Weighted cluster bounds for the Hubbard model on the dimerized chain at n = 1

Spin-½ electrons move on an infinite one-dimensional lattice with sites A and B in each cell. Each cell's bonds, with the far end's cell offset in brackets, are of two types:
  α (strong): A–B, with t = 1
  β (weak): B–A(1), with t = 0.8
Each site has two bonds.

  H = −Σ_bonds t T_ij + Σ_sites (U/2) q_i²,

with T_ij = Σ_σ (c†_iσ c_jσ + h.c.) and q_i = n_i − 1. Here U = 4. There is n = 1 electron per site, and e is the ground-state energy per site. How well do clusters of 2 to 8 sites, and stars, bound e from below?

Bounds are rounded outwards (lower ones down, upper ones up), and levels are rounded down unless marked “about”. Unless stated otherwise, gaps and percentages come from the printed numbers.

Single bonds. Sharing each site's terms equally among its bonds writes H as a sum of two-site operators h.
  α, 1 per cell: h = −T_12 + (q_1² + q_2²). Its covalent and even ionic singlets form [[0, −2], [−2, 2]]. With N = 0 to 4 electrons the lowest levels are 2, 0, 1 − √5 ≥ −1.2361, 0 and 2.
  β, 1 per cell: h = −0.8 T_12 + (q_1² + q_2²). Its covalent and even ionic singlets form [[0, −1.6], [−1.6, 2]]. The levels are 2, 0.2, 1 − 0.2√89 ≥ −0.8868, 0.2 and 2.
The minima add, so e ≥ [−1.2361 − 0.8868]/2 ≥ −1.0615.

Stars. Give each site its own terms and half of each of its bonds. Its neighbours then enter through a single orbital 2, with hopping ½√(Σt²).
  Σt² = 1² + 0.8², so h = −√0.41 T_12 + 2 q_1², with lowest levels 2, 1 − 0.1√141 ≥ −0.1875, 1 − 0.2√66 ≥ −0.6249, 1 − 0.1√141 ≥ −0.1875 and 2 for N = 0 to 4.
So e ≥ 2 × (−0.6249)/2 = −0.6249.

Upper bounds come from trial states. Uncorrelated sites, filled at random so as to minimize just the on-site terms, have energy 0. A Hartree–Fock state (local spins up to 0.40, hardly any net spin) gives e ≤ −0.39014. Matrix-product states of bond dimension 16 and 40 give e ≤ −0.50566 and −0.50588. A gap is the distance from a lower bound to −0.50588, relative to the energy 0.50588 gained over the uncorrelated sites.

Anderson's clusters. Averaging a ground state over the lattice's symmetries keeps its energy and gives equivalent terms equal means. All sites are equivalent. So if a cluster operator h has the same total coefficient, for each type of term, as one cell of H, then 2e = ⟨h⟩, which is at least the lowest level λ of h over all sectors of particle number and Sᶻ. Particle–hole symmetry makes a chemical potential unnecessary. A cluster's means refer to the lowest state of h, or to a mixture if there are several. The table gives the lower bound on e when each total is shared equally, and when the shares are optimized. Sites are named by position, so B1 is site B of cell 1.
row | sites | bonds | largest sector | equal weights | optimized | gap | seconds
(a) | A0 B0 A1 | 1α 1β | 9 | −0.68619 | −0.60703 | 20% | <0.1
(b) | A0 B0 A1 B1 | 2α 1β | 36 | −0.63634 | −0.57609 | 14% | <0.1
(c) | A0 B0 A1 B1 A2 | 2α 2β | 100 | −0.60413 | −0.52832 | 4.4% | 0.2
(d) | A0 B0 A1 B1 A2 B2 | 3α 2β | 400 | −0.57248 | −0.52352 | 3.5% | 0.3
(e) | A0 B0 A1 B1 A2 B2 A3 | 3α 3β | 1225 | −0.57302 | −0.51241 | 1.3% | 2
(f) | A0 B0 A1 B1 A2 B2 A3 B3 | 4α 3β | 4900 | −0.54955 | −0.51141 | 1.1% | 8
With equal weights (e) loses to some smaller cluster. Optimized, (c) with 5 sites beats every equal-weight row.

Number the sites as listed, from 1. Row (a) has bonds α 12, β 23. Its optimized weights round to
  h = −T_12 − 0.8 T_23 + 0.74 q_1² + 3.38 q_2² − 0.12 q_3².
With 0, 1, 2, … electrons the lowest levels are about 4.00, 0.14, −1.213, −1.214, −1.213, 0.14, 4.00. The proved minimum gives e ≥ −1.21406/2 = −0.60703.

Row (c) has bonds α 12 34, β 23 45. Its optimized weights round to
  h = −0.26 T_12 − 0.74 T_34 − 0.52 T_23 − 0.28 T_45 + 0.1 q_1² + 0.96 q_2² + 1.64 q_3² + 1.32 q_4² − 0.02 q_5².
The levels are about 4.00, 1.63, 0.01, −0.81, −1.055, −1.057, −1.055, −0.81, 0.01, 1.63, 4.00. The proved minimum gives e ≥ −1.05676/2 = −0.52838. A separate certificate, not shown, has less rounded coefficients, and its own minimum over all particle numbers gives −0.52832.

Row (d) has bonds α 12 34 56, β 23 45. Its optimized weights round to
  h = −0.27(T_12 + T_56)/2 − 0.73 T_34 − 0.8(T_23 + T_45)/2 + 0.04(q_1² + q_6²)/2 + 1.08(q_2² + q_5²)/2 + 2.88(q_3² + q_4²)/2.
The levels are about 4.00, 1.74, 0.21, −0.43, −0.92, −0.98, −1.047, −0.98, −0.92, −0.43, 0.21, 1.74, 4.00. The proved minimum gives e ≥ −1.04705/2 ≥ −0.52353. A separate certificate with less rounded coefficients gives −0.52352.

Row (e) has bonds α 12 34 56, β 23 45 67. In its certificate, h is the sum over rows of the coefficient times the average of the operators.
operators | equal share | mean at equal shares (uncertified) | optimized coefficient, rounded
T_ij on α bonds, total −1:
  T_12 | 1/3 | 1.45 | −0.075
  T_34 | 1/3 | 1.36 | −0.518
  T_56 | 1/3 | 1.21 | −0.407
T_ij on β bonds, total −0.8:
  T_23 | 1/3 | 0.57 | −0.245
  T_45 | 1/3 | 0.65 | −0.415
  T_67 | 1/3 | 0.88 | −0.14
q_i², total 4:
  q_1² | 1/7 | 0.18 | 0.01
  q_2² | 1/7 | 0.21 | 0.297
  q_3² | 1/7 | 0.21 | 0.928
  q_4² | 1/7 | 0.22 | 1.14
  q_5² | 1/7 | 0.20 | 0.975
  q_6² | 1/7 | 0.22 | 0.658
  q_7² | 1/7 | 0.09 | −0.008
The levels are about 4.00, 2.24, 0.87, −0.03, −0.69, −0.97, −1.025, −1.025, −1.025, −0.97, −0.69, −0.03, 0.87, 2.24, 4.00. The proved minimum gives e ≥ −1.02503/2 ≥ −0.51252. A separate certificate with less rounded coefficients gives −0.51241. Equal weights let ⟨T_67⟩ exceed ⟨T_23⟩ by 0.31, and the optimum brings both to about 0.62.

Reweighting (e) gains 0.06061, or 90% of its gap at equal weights. By the unrounded bounds of separate runs, reweighting only q_i² gives 43% of that gain and only T_ij gives 7%.

The gap 0.00653 of (e) splits among the terms of H by the difference of their uncertified means:
term | coefficient per site | mean in the bound | in the best trial state | part of the gap
T_ij on α bonds | −0.5 | 1.2785 | 1.3099 | −0.0157
T_ij on β bonds | −0.4 | 0.6216 | 0.5317 | 0.0360
q_i² | 2 | 0.1878 | 0.1809 | −0.0138

Result: −0.51141 ≤ e ≤ −0.50588, a gap of 1.1%. The lower bound comes from row (f), by a separate certificate that is not shown. The best mean-field energy found, −0.39014, is too high by 0.11574 to 0.12127.